Ground-state bootstrap of a pair of double wells

On the whole of ℝ², with ħ = 1, H = ½(p_x² + p_y²) + V and
  V = −2(x² + y²) + (x⁴ + y⁴) + 0.5(x − y)².
Bound the ground energy E₀ on both sides.

Bounds, including derived ones, are rounded outwards (lower ones down, upper ones up). Widths, growth factors and percentages come from the printed numbers, and keep two significant digits.

Expanded, V = x⁴ + y⁴ − 1.5x² − xy − 1.5y². The ground state is invariant under (x, y) → (−x, −y) and (x, y) → (y, x). The partial derivatives of V are
  V_x = 4x³ − 3x − y
  V_y = 4y³ − x − 3y
Stationarity, ⟨[H, O]⟩ = 0, gives
  O = xp_x: ⟨p_x²⟩ = 4⟨x⁴⟩ − 3⟨x²⟩ − ⟨xy⟩
So E₀ = ⟨ε⟩, with ε = 3x⁴ + 3y⁴ − 3x² − 2xy − 3y².

Every state has ⟨O†O⟩ ≥ 0, and the ground state also has ⟨O†[H, O]⟩ ≥ 0, as O cannot lower its energy. For O = ∂_x + W, with a polynomial W, these are ⟨P⟩ ≥ 0 and ⟨N⟩ ≥ 0, where
  P = xV_x + W² − W_x, N = ½V_xx − 2WV_x + 0.5|∇W|², and likewise in the other variables.

From below:
  O = ∂_x + 0.9x − 0.6y: P₁ = 4x⁴ − 2.19x² − 2.08xy + 0.36y² − 0.9
  O = ∂_y − 0.6x + 0.9y: P₂ = 4y⁴ + 0.36x² − 2.08xy − 2.19y² − 0.9
  ε − 0.5P₁ − 0.5P₂ = x⁴ + y⁴ − 2.085x² + 0.08xy − 2.085y² + 0.9
This equals −1.4 + Σ vᵀGv, where the positive pivots of G's Gaussian elimination show that it is a sum of squares:
  v = (y², x², 1), G = [1, 0, −1.064; 0, 1, −1.064; −1.064, −1.064, 2.3], pivots ≈ 1.0, 1.0, 0.036
  v = (y, x), G = [0.043, 0.04; 0.04, 0.043], pivots ≈ 0.043, 0.0058
Hence E₀ ≥ −1.4.

From above:
  O = ∂_x + 2.4x − 0.2y: N₃ = −19.2x⁴ + 1.6x³y + 20.4x² + 3.6xy − 0.4y² + 1.4
  O = ∂_y − 0.2x + 2.4y: N₄ = 1.6xy³ − 19.2y⁴ − 0.4x² + 3.6xy + 20.4y² + 1.4
  −ε − 0.173N₃ − 0.173N₄ = 0.3216x⁴ − 0.2768x³y − 0.2768xy³ + 0.3216y⁴ − 0.46x² + 0.7544xy − 0.46y² − 0.4844
This equals −1.1 + vᵀGv:
  v = (y², xy, x², 1), G = [0.3216, −0.1384, −0.13, −0.23; −0.1384, 0.26, −0.1384, 0.3772; −0.13, −0.1384, 0.3216, −0.23; −0.23, 0.3772, −0.23, 0.6156], pivots ≈ 0.32, 0.20, 0.081, 0.030
Hence E₀ ≤ 1.1.

Give weight 1 to x and y and weight 2 to each momentum. Both conditions, for all O up to a total weight, and stationarity, for products of two such O, form a semidefinite program in the moments. Its least and greatest ⟨H⟩ bound E₀, and its duals are checked exactly. The width between the bounds is relative to the zero-point energy, E₀ − min V ≈ 2.15.

constraints | free moments | lower | upper | width | seconds
⟨V⟩ with position moments only | 5 | −2.0001 | none | — | 0.02
weight 2, without ⟨O†[H, O]⟩ ≥ 0 | 5 | −1.22 | none | — | 0.03
weight 2 (8 operators) | 5 | −1.22 | 1.04 | 1.1 | 0.05
weight 3 (16 operators) | 10 | 0.095 | 0.50 | 0.19 | 0.07
weight 4 (30 operators) | 16 | 0.14806 | 0.244 | 0.045 | 0.1
weight 5 (50 operators) | 25 | 0.1488503 | 0.14976 | 4.2×10⁻⁴ | 0.3
weight 6 (80 operators) | 35 | 0.14885932 | 0.1488658 | 3.0×10⁻⁶ | 0.8
weight 7 (120 operators) | 49 | 0.14885949 | 0.14885951 | 9.3×10⁻⁹ | 2

Trial states give E₀ ≤ 0.26 (Hartree product) and E₀ ≤ 0.14885950 (44 oscillator states a variable). The bootstrap's upper bound passes the first at weight 4.

With constraints left out at weight 5, each bound's distance from the opposite end of the best interval, [0.14885949, 0.14885950], grows by the factor in brackets:

restriction | lower | upper
momenta appear in no product | 0.078 (×7700) | 0.67 (×580)
no O above weight 2 mixes variables | 0.1460 (×310) | 0.192 (×48)
⟨O†O⟩ only without momenta | 0.1449 (×430) | 0.185 (×40)
⟨O†[H, O]⟩ ≥ 0 only to weight 4, stationarity kept | 0.14806 (×87) | 0.244 (×110)
⟨O†O⟩ only to weight 4 | 0.14875 (×12) | 0.170 (×23)

The same constraints bound other means. The further columns are uncertified.

mean of | certified at weight 5 | a loose optimum at weight 2, without ⟨O†[H, O]⟩ ≥ 0 | Hartree product state
x² | [0.53140, 0.53170] | 1.022 | 0.46
xy | [0.22462, 0.22508] | 0.68 | 0 within 10⁻⁴
x⁴ | [0.63110, 0.63166] | 1.044 | 0.50
p_x² | [0.70554, 0.70653] | 0.43 | 0.63

The loose optimum has ⟨x⁴⟩/⟨x²⟩² = 1.00, as if |x| took a single value, while the true ratio is in [2.232, 2.237]. The variance of x is at least 0.531, so the dipole sum rule makes its polarizability at least 4 × 0.531² ≥ 1.127. A Gaussian with variances 0.39 and 0.39 gives E₀ ≤ 0.384, above the best upper bound by 11% of the zero-point energy.